Building a superpotential for a spiked oscillator, one function at a time

In the continuum in three dimensions, H = −∇² + V(r) (ħ = 1, mass ½), with V(r) = r² + 100/r^(3/2). Bound the lowest level E with ℓ = 3 and with ℓ = 6 by factorizing H. Errors are relative to the kinetic energy.

Bounds are rounded outwards (lower ones down, upper ones up). Errors come from the printed numbers, unless stated otherwise.

For ℓ = 3 and any φ(r), let A = d/dr − 4/r + φ. On reduced radial functions H = A†A + L, where L = V + φ′ + 8φ/r − φ², so E ≥ inf L (Barta), as A†A ≥ 0. If the solution of Au = 0 has a finite norm and energy, it gives the upper bound ⟨L⟩. Maximizing inf L is a convex problem. Of 33 candidate terms, each step adds the one that does best and can be rounded and proved in interval arithmetic, with near ties going to the shorter formula. A few of the others, picked by rank, are compared with it, using unrounded and uncertified optima. The tables give each step's bounds, L at a few radii, and the time to round and prove the lower bound. Errors are measured from the middle of the node count's interval.

1. Alone, r leaves an error of 66%. Using r/√(100 + r²) instead would make it about the same, and using r/(100 + r²) instead would make it 1.1 times as large. With φ = 0.4r, L = 100/r^(3/2) + 3.6 + 0.84r² ≥ 29.12, tightest at r ≈ 3.6. Here u = r⁴ exp(−0.2r²).
2. Adding r/(1 + r²) removes 99% of the error. That gain would be 98% as large with 1/(1 + r), 54% with a constant and 19% with 1/r^(3/4). With φ = 0.988r − 9.32r/(1 + r²), L = 100/r^(3/2) + 8.892 + 0.023856r² − 83.88/(1 + r²) + 18.41632r²/(1 + r²) − 68.2224r²/(1 + r²)² ≥ 30.39, tightest at r ≈ 3.3 and 5.0. Here u = r⁴ (1 + r²)^(4.66) exp(−0.494r²).
3. Adding e^(−r) removes 63% of the error. That gain would be about as large with r/(4 + r²), 78% with √(10 + r) and 9.5% with 1/r^(3/4). With φ = 0.977r − 9.05r/(1 + r²) − 1.215e^(−r), L = 100/r^(3/2) + 8.793 + 0.045471r² − 81.45/(1 + r²) + 17.6837r²/(1 + r²) − 9.72e^(−r)/r + 1.215e^(−r) + 2.37411r e^(−r) − 63.8025r²/(1 + r²)² − 21.9915r e^(−r)/(1 + r²) − 1.476225e^(−2r) ≥ 30.3969, tightest at r ≈ 3.0 and 4.0.
4. Adding r e^(−0.25r²) removes 86% of the error. That gain would be 95% as large with e^(−0.2r). With φ = 0.9763r − 8.937r/(1 + r²) − 3.51e^(−r) + 0.2487r e^(−0.25r²), φ′ = 0.9763 + 8.937(1 + r)(r − 1)/(1 + r²)² + 3.51e^(−r) + 0.12435(2 − r²)e^(−0.25r²) and L ≥ 30.40039, tightest at r ≈ 2.5, 3.3 and 4.2.
5. Adding 1/(1 + r) removes 76% of the error. That gain would be 69% as large with e^(−0.2r). With φ = r − 0.01r/(1 + r²) − 2.14e^(−r) + 0.0599r e^(−0.25r²) − 11.0313/(1 + r), φ′ = 1 + 0.01(1 + r)(r − 1)/(1 + r²)² + 2.14e^(−r) + 0.02995(2 − r²)e^(−0.25r²) + 11.0313/(1 + r)² and L ≥ 30.40081, tightest at r ≈ 2.6.

A validated node count gives 30.40094306 < E < 30.40094307, with a kinetic energy near 1.94.
step | lower | error | upper | error | L(2) | L(3.1) | L(3.6) | L(4.1) | L(5) | time
1 | 29.12 | 66% | 32.18 | 92% | 42.32 | 29.99 | 29.13 | 29.77 | 33.54 | 6 ms
2 | 30.39 | 0.56% | 30.40119 | 0.013% | 31.384 | 30.393 | 30.393 | 30.396 | 30.392 | 30 ms
3 | 30.3969 | 0.21% | 30.400987 | 0.0023% | 30.911 | 30.3975 | 30.3988 | 30.3970 | 30.4319 | 40 ms
4 | 30.40039 | 0.029% | 30.4009447 | 0.000084% | 30.4663 | 30.40060 | 30.40059 | 30.40046 | 30.4129 | 0.1 s
5 | 30.40081 | 0.0069% | 30.40094325 | 9.5×10⁻⁶% | 30.4313 | 30.40091 | 30.40084 | 30.40087 | 30.40190 | 0.1 s

Refitting without one term multiplies the final unrounded error by 5200 (r), 1.0 (r/(1 + r²)), 33 (e^(−r)), 9.0 (r e^(−0.25r²)) and 5.1 (1/(1 + r)). At step 5 the dual optimum (uncertified), the lowest-energy distribution that these terms can't rule out, puts probabilities 0.11, 0.64 and 0.25 at r ≈ 2.64, 3.48 and 4.36. Its ⟨r⟩ ≈ 3.61 and ⟨V⟩ ≈ 28.4 compare with the true 3.61 and 28.5.

For ℓ = 6, L = V + φ′ + 14φ/r − φ².

1. Alone, r leaves an error of 23%. Using r/√(100 + r²) instead would make it 1.1 times as large, and using r/(100 + r²) instead would make it 1.1 times as large. With φ = 0.5r, L = 100/r^(3/2) + 7.5 + 0.75r² ≥ 31.81, tightest at r ≈ 3.7. Here u = r⁷ exp(−0.25r²).
2. Adding r/(1 + r²) removes 99.7% of the error. That gain would be 99% as large with 1/(1 + r). With φ = 0.9837r − 7.367r/(1 + r²), L = 100/r^(3/2) + 14.7555 + 0.03233431r² − 110.505/(1 + r²) + 14.4938358r²/(1 + r²) − 39.538689r²/(1 + r²)² ≥ 32.724, tightest at r ≈ 3.3 and 4.3. Here u = r⁷ (1 + r²)^(3.6835) exp(−0.49185r²).
3. Adding r e^(−r²) removes 12% of the error. That gain would be 105% as large with 1/r^(3/4) (which couldn't be rounded and proved). With φ = 0.9837r − 7.3677r/(1 + r²) − 2r e^(−r²), L = 100/r^(3/2) + 14.7555 + 0.03233431r² − 110.5155/(1 + r²) + 14.49521298r²/(1 + r²) − 39.54760329r²/(1 + r²)² − 30e^(−r²) + 7.9348r²e^(−r²) − 29.4708r²e^(−r²)/(1 + r²) − 4r²e^(−2r²) ≥ 32.7243, tightest at r ≈ 3.3 and 4.3.

A validated node count gives 32.72658899 < E < 32.72658900, with a kinetic energy near 4.07.
step | lower | error | upper | error | L(3) | L(3.3) | L(3.8) | L(4.3) | L(5) | time
1 | 31.81 | 23% | 33.15 | 10% | 33.50 | 32.35 | 31.83 | 32.58 | 35.19 | 5 ms
2 | 32.724 | 0.064% | 32.726609 | 0.00049% | 32.7270 | 32.7241 | 32.7252 | 32.7241 | 32.7321 | 40 ms
3 | 32.7243 | 0.056% | 32.7265976 | 0.00021% | 32.7282 | 32.7243 | 32.7253 | 32.7244 | 32.7327 | 60 ms

At step 2 the dual optimum (uncertified), the lowest-energy distribution that these terms can't rule out, puts probabilities 0.51 and 0.49 at r ≈ 3.3 and 4.3. Its ⟨r⟩ ≈ 3.79 and ⟨V⟩ ≈ 28.6 compare with the true 3.79 and 28.7.

These factorizations alone put the excitation energy between 2.3233 and 2.3258.